The order of the low levels of Be₂Li⁹⁺ (line, R = 0.8 bohr)

Two electrons move in the continuum around fixed nuclei: Be(1), Be(2) and Li lie on a line in that order, with spacing R, where R = 0.8. In atomic units Ĥ = h₁ + h₂ + 1/r₁₂, with h = −∇²/2 − 4/r_Be(1) − 4/r_Be(2) − 3/r_Li. Energies omit the nuclear repulsion, 12/0.8 + 16/0.8 + 12/1.6 = 42.5. The point group is C∞v, of whose rotations about the z axis only multiples of 45° are used to sort the states. Levels are numbered 1¹Σ⁺, 2¹Σ⁺, … in each sector. How much of their order can be proved?

Bounds are rounded outwards (lower ones down, upper ones up). Gaps come from the printed numbers.

The states of h below −2.78 are counted by the eigenvalues above 1 of its Birman–Schwinger kernel. Expanding that in 1950 Sturmians, with a bound on the rest, shows that eigenvalue number 32 is at most 0.972, so there are only 31: 11×σ + 6×π + 3×δ + φ. Gaussian orbitals |i⟩ approximate those, and 3×π + 4×σ + δ more allow for correlation. Bounds on their residuals prove h ≥ Σ eᵢ|i⟩⟨i| − 2.78(1 − P), where P projects on all 43. These are the main ones used below, with their radius about the centre of charge, their mean inverse distance from each kind of centre (which shows where they sit) and their e:

orbital | √⟨r²⟩ | ⟨1/r_Be(1)⟩ | ⟨1/r_Be(2)⟩ | ⟨1/r_Li⟩ | e
1σ | 0.494 | 1.81 | 3.53 | 1.16 | −17.158
2σ | 0.765 | 3.38 | 1.84 | 1.05 | −14.099
3σ | 0.928 | 1.00 | 1.69 | 3.00 | −10.958
1π | 0.873 | 1.13 | 1.45 | 0.94 | −8.573
4σ | 1.2 | 1.05 | 1.20 | 0.82 | −6.864

Without repulsion a configuration has its bare energy, the sum of its e. A state with an electron outside P is only known to lie above −17.158 − 2.78 = −19.938, a ceiling on every bound from these orbitals. Bazley's projection restores part of the repulsion: by Cauchy–Schwarz, 1/r₁₂ is at least the operator that is (Q r₁₂ Q)⁻¹ on a set Q of configurations and 0 elsewhere, so that replacement lowers every level. Here Q holds all 1849 products, and the true Ĥ in the same space gives upper bounds (28 s). Each gap is relative to the level's distance below the one-electron ion at −17.154.

level | leading configuration (uncertified) | its bare energy | lower | upper | gap
1¹Σ⁺ | (1σ)² 97% | −17.158 − 17.158 = −34.316 | −32.399 | −32.263 | 0.90%
1³Σ⁺ | 1σ 2σ over 99% | −17.158 − 14.099 = −31.257 | −30.112 | −30.087 | 0.19%
2¹Σ⁺ | 1σ 2σ 95% | −17.158 − 14.099 = −31.257 | −29.385 | −29.242 | 1.2%
2³Σ⁺ | 1σ 3σ 99% | −17.158 − 10.958 = −28.116 | −27.041 | −27.016 | 0.25%
3¹Σ⁺ | 1σ 3σ 72% | −17.158 − 10.958 = −28.116 | −26.896 | −26.794 | 1.1%
4¹Σ⁺ | (2σ)² 71% | −14.099 − 14.099 = −28.198 | −26.327 | −26.136 | 2.1%
1³Π | 1σ 1π 99% | −17.158 − 8.573 = −25.731 | −24.583 | −24.558 | 0.34%
1¹Π | 1σ 1π 98% | −17.158 − 8.573 = −25.731 | −24.398 | −24.335 | 0.88%
3³Σ⁺ | 2σ 3σ 99% | −14.099 − 10.958 = −25.057 | −24.203 | −24.182 | 0.30%
5¹Σ⁺ | 2σ 3σ 93% | −14.099 − 10.958 = −25.057 | −23.824 | −23.710 | 1.7%
4³Σ⁺ | 1σ 4σ 98% | −17.158 − 6.864 = −24.022 | −23.093 | −23.071 | 0.37%

The same calculation puts every other level at −23.016 or above, so exactly 5·1 + 1·2 + 4·3 + 1·6 = 25 states lie lower, counting each level's spin and spatial degeneracy. The proved order is 1¹Σ⁺ < 1³Σ⁺ < 2¹Σ⁺ < 2³Σ⁺ < 3¹Σ⁺ < 4¹Σ⁺ < 1³Π < 1¹Π < 3³Σ⁺ < 5¹Σ⁺ < 4³Σ⁺. Repulsion puts 3¹Σ⁺ below 4¹Σ⁺, although 1σ 3σ starts 0.082 above (2σ)².

Separate Temple–Lehmann bounds with correlated Gaussians narrow 1¹Σ⁺ to [−32.272529, −32.272204], 1³Σ⁺ to [−30.089952, −30.089707], 2¹Σ⁺ to [−29.2535, −29.2512], 3¹Σ⁺ to [−26.8076, −26.8016], 4¹Σ⁺ to [−26.1576, −26.1501] and 1³Π to [−24.56305, −24.56040].

Where one configuration makes up at least half of both a triplet and a singlet of the same symmetry, the best of these enclosures test Hund's rule. The means are those of the pure configuration in each spin:

configuration | levels | ⟨r₁₂⟩ | ⟨1/r₁₂⟩ | singlet − triplet | lower level
1σ 2σ | 1³Σ⁺, 2¹Σ⁺ | 0.961, 0.646 | 1.18, 2.13 | [0.836207, 0.838752] | triplet
1σ 3σ | 2³Σ⁺, 3¹Σ⁺ | 1.03, 0.976 | 1.12, 1.50 | [0.2084, 0.2394] | triplet
1σ 1π | 1³Π, 1¹Π | 0.976, 0.874 | 1.20, 1.48 | [0.16240, 0.22805] | triplet
2σ 3σ | 3³Σ⁺, 5¹Σ⁺ | 1.41, 1.14 | 0.866, 1.35 | [0.358, 0.493] | triplet